A particle in a floor plan of ten rectangles

· · A B ·
· C D E F
· G H · ·
I J · · ·

The columns are 3, 4, 1, 1 and 4 wide, and the rows, from the top, 1, 4, 1 and 1 high. Bound the lowest eigenvalue λ of the continuum −∇² in the lettered region, with ψ = 0 on its walls. Where is the coarse lower bound's slack?

Bounds are rounded outwards (lower ones down, upper ones up). Gaps come from the printed bounds.

Enlarging the region lowers λ, so the enclosing 13×7 box gives λ ≥ π²(1/169 + 1/49) ≥ 0.2598. Rounding it into a disc of the same area 54 also lowers it (Faber–Krahn), so λ ≥ 2.4048²π/54 ≥ 0.3364. Along a wall-to-wall chord of length ℓ, the kinetic energy is at least π²/ℓ² per unit probability. Summed over the axis-parallel chords through a point, 1/ℓ² is 1/100 + 1/36 = 17/450 in C and D; 1/49 + 1/36 = 85/1764 in J; 1/100 + 1/25 = 1/20 in E; 1/36 + 1/25 = 61/900 in G and H; 1/100 + 1/16 = 29/400 in F; 1/36 + 1/4 = 5/18 in A; and no less in B and I. So λ ≥ 17π²/450 ≥ 0.3728.

The inscribed 10×4 rectangle CDEF gives λ ≤ 29π²/400 ≤ 0.7156. A better trial state mixes the normalized ground states of four rectangles, each extended by zero: u₁ on CDEF (10×4, level 0.7156), u₂ on CDGH (5×5, level 0.7896), u₃ on CGJ (4×6, level 0.8911) and u₄ on ABDE (2×5, level 2.863). Where they overlap, (∫uᵢuⱼ, ∫∇uᵢ·∇uⱼ) is (0.558, 0.276) for u₁u₂; (0.369, 0.138) for u₁u₃; (0.524, 0.259) for u₁u₄; (0.884, 0.592) for u₂u₃; (0.0750, −0.285) for u₂u₄. These are rounded to the safe side, and ψ = 10u₁ + 7u₂ + 3u₃ + u₄ has ∫ψ² ≥ 307.918 and ∫|∇ψ|² ≤ 194.1073, so λ ≤ 0.6304.

Hersch's method gives each shared edge its own number p, and adds p∫ψ² over that edge to the energy on one side and −p∫ψ² on the other, which changes nothing in total. Each rectangle then separates into intervals with these Robin coefficients at their ends (∞ at walls), and λ is at least the lowest rectangle's level. The table gives each interval's two coefficients and its ground state, with rounded constants and coordinates measured within the rectangle, and adds up the exact levels, each rounded down.

rectangle | x ends: ground state | y ends: ground state | level ≥
A | (∞, 0.02): sin(1.58x) | (−1.59, ∞): sinh(1.41(1−y)) | 2.507 − 1.993 = 0.514
B | (−0.02, ∞): sin(1.56(1−x)) | (−1.57, ∞): sinh(1.38(1−y)) | 2.427 − 1.918 = 0.509
C | (∞, 0.07): sin(0.433x) | (0.42, ∞): sin(0.555(4−y)) | 0.187 + 0.307 = 0.494
D | (−0.07, 0.26): cos(0.402x + 0.17) | (1.1, 1.59): sin(0.577(4−y) + 0.35) | 0.161 + 0.333 = 0.494
E | (−0.26, 0.39): sin(0.166(1−x) + 0.40) | (∞, 1.57): sin(0.683y) | 0.027 + 0.466 = 0.493
F | (−0.39, ∞): sinh(0.343(4−x)) | (∞, ∞): sin(πy/4) | −0.118 + 0.616 = 0.498
G | (∞, 0.71): sin(0.608x) | (1.01, −0.42): sin(0.372y + 0.35) | 0.370 + 0.138 = 0.508
H | (−0.71, ∞): sin(0.906(1−x)) | (∞, −1.1): sinh(0.553y) | 0.821 − 0.307 = 0.514
I | (∞, −3.06): sinh(3.06x) | (∞, ∞): sin(πy) | −9.364 + 9.869 = 0.505
J | (3.06, ∞): sin(0.727(4−x)) | (∞, −1.01): sinh(0.173y) | 0.528 − 0.031 = 0.497

Hence λ ≥ 0.493, set by E. Subdividing tightens this. Each row below uses the optimal p on its grid for the lower bound, and Rayleigh–Ritz with piecewise biquadratic functions for the upper one. Graded parts grow as 1:3:5:… from both ends.

parts per side | numbers p | functions | lower | upper | gap/upper | time
1 | 11 | 23 | 0.496 | 0.553 | 10% | 10 ms
2 equal | 62 | 125 | 0.513 | 0.542 | 5.4% | 20 ms
4 equal | 284 | 569 | 0.524 | 0.539 | 2.8% | 50 ms
8 equal | 1208 | 2417 | 0.5308 | 0.5370 | 1.2% | 0.2 s
8 graded | 1208 | 2417 | 0.5333 | 0.5364 | 0.58% | 0.2 s
16 graded | 4976 | 9953 | 0.53533 | 0.53620 | 0.16% | 0.8 s

The certificate's 0.493 closes 74% of the gap between the chords' 0.3728 and the upper bound 0.53620.

With undivided rectangles, the best p makes all 10 levels equal, and their Lagrange multipliers act as probabilities. On the best trial state the 10 inequalities have a total slack of 0.53620 − 0.496 ≈ 0.040. The shares, uncertified, are:

rectangle | multiplier | trial probability | slack
C | 49.4% | 54.0% | 20.7%
D | 19.5% | 18.0% | 40.5%
E | 12.2% | 10.9% | 17.3%
F | 9.1% | 8.8% | 1.4%
G | 7.8% | 6.8% | 10.8%
J | 1.1% | 0.9% | 4.4%
H | 0.5% | 0.4% | 3.2%
A | 0.2% | 0.1% | 1.1%
B | 0.2% | 0.1% | 0.6%
I | <0.1% | <0.1% | <0.1%